Spectral gap of a quantum graph with seven vertices and twelve wires

The wires are AB, AC, AF, BC, BG, CD, CF, DE, DF, EF, EG, FG of length 1. The Hamiltonian is −d²/dx², with ψ continuous and outgoing slopes that add up to zero at each vertex, so λ₁ = 0. Bound the gap λ₂. Which wire's length matters most?

Bounds are rounded outwards (lower ones down, upper ones up). Percentages and ratios come from the printed bounds.

No single cut disconnects the graph, so rearrangement compares it with a ring of the same length 12: λ₂ ≥ π²/36 ≥ 0.274.

From above, take ψ linear on each wire, with A = −11, B = −10, C = −6, D = 7, E = 12, F = 3, G = 4.

wire | ℓ | ∫ψ′² | ∫ψ | ∫ψ²
AB | 1 | 1 | −21/2 | 331/3
AC | 1 | 25 | −17/2 | 223/3
AF | 1 | 196 | −4 | 97/3
BC | 1 | 16 | −8 | 196/3
BG | 1 | 196 | −3 | 76/3
CD | 1 | 169 | 1/2 | 43/3
CF | 1 | 81 | −3/2 | 9
DE | 1 | 25 | 19/2 | 277/3
DF | 1 | 16 | 5 | 79/3
EF | 1 | 81 | 15/2 | 63
EG | 1 | 64 | 8 | 208/3
FG | 1 | 1 | 7/2 | 37/3
all | 12 | 871 | −3/2 | 1783/3

With its mean removed, λ₂ ≤ 871/(1783/3 − (−3/2)²/12) = 41808/28519 ≤ 1.466.

On all such functions, ∫ψ′² − 1.44∫ψ² has the diagonal (1.56, 1.56, 2.08, 1.56, 1.56, 2.6, 1.56) and the off-diagonals −1.24 for ℓ = 1. Of its pivots 1.56, 0.574, −7.53, 1.76, 0.688, 1.85, 0.565, one is negative, so these functions' gap exceeds 1.44. The rest of a general ψ vanishes at the vertices, adds its energy without a cross term, and costs at least π². By Cauchy–Schwarz, 1/λ₂ ≤ 1/1.44 + 1/π², so λ₂ ≥ 1.256. Dividing the wires into equal elements, the same two arguments give:

length | nodes | lower | upper | width/upper | time
1 | 7 | 1.27 | 1.47 | 14% | 1 ms
1/2 | 19 | 1.306 | 1.352 | 3.4% | 1 ms
1/4 | 43 | 1.312 | 1.324 | 0.91% | 2 ms
1/8 | 91 | 1.3143 | 1.3171 | 0.21% | 5 ms

On a wire of length ℓ, a solution of energy k² is fixed by its end values, which allows an exact count. The number of levels below k² is Σ⌊kℓ/π⌋ plus the number of negative Gaussian pivots of the vertex matrix with diagonal Σ cot kℓ and off-diagonals −1/sin kℓ.

Here every kℓ is below π, so only the pivots count.

k | pivots, A to G | count
1.1466 | 1.35, 0.466, −7.54, 1.51, 0.560, 1.10, 0.0058 | 1
1.1467 | 1.35, 0.466, −7.55, 1.51, 0.559, 1.10, −0.0031 | 2

The count alone gives 1.31469 ≤ λ₂ ≤ 1.31493, and its lower bound is 4.8 times the first one.

Shortening a wire cannot lower λ₂. Here each in turn loses a length of 1/2.

wire | trial ψ at its vertices | new λ₂ ≥ | new λ₂ ≤ | change of midpoint
AF | −11, 3 | 1.5148 | 1.5149 | +15%
BG | −10, 4 | 1.5133 | 1.5134 | +15%
CD | −6, 7 | 1.4863 | 1.4864 | +13%
CF | −6, 3 | 1.3960 | 1.3961 | +6.2%
EF | 12, 3 | 1.4467 | 1.4468 | +10%
EG | 12, 4 | 1.4465 | 1.4466 | +10%
AC | −11, −6 | 1.4089 | 1.4090 | +7.2%
DE | 7, 12 | 1.4440 | 1.4441 | +9.8%
BC | −10, −6 | 1.3993 | 1.3994 | +6.4%
DF | 7, 3 | 1.3533 | 1.3534 | +2.9%
AB | −11, −10 | 1.4399 | 1.4400 | +9.5%
FG | 3, 4 | 1.3283 | 1.3285 | +1.0%

Among these, the largest rise is 15%, for AF.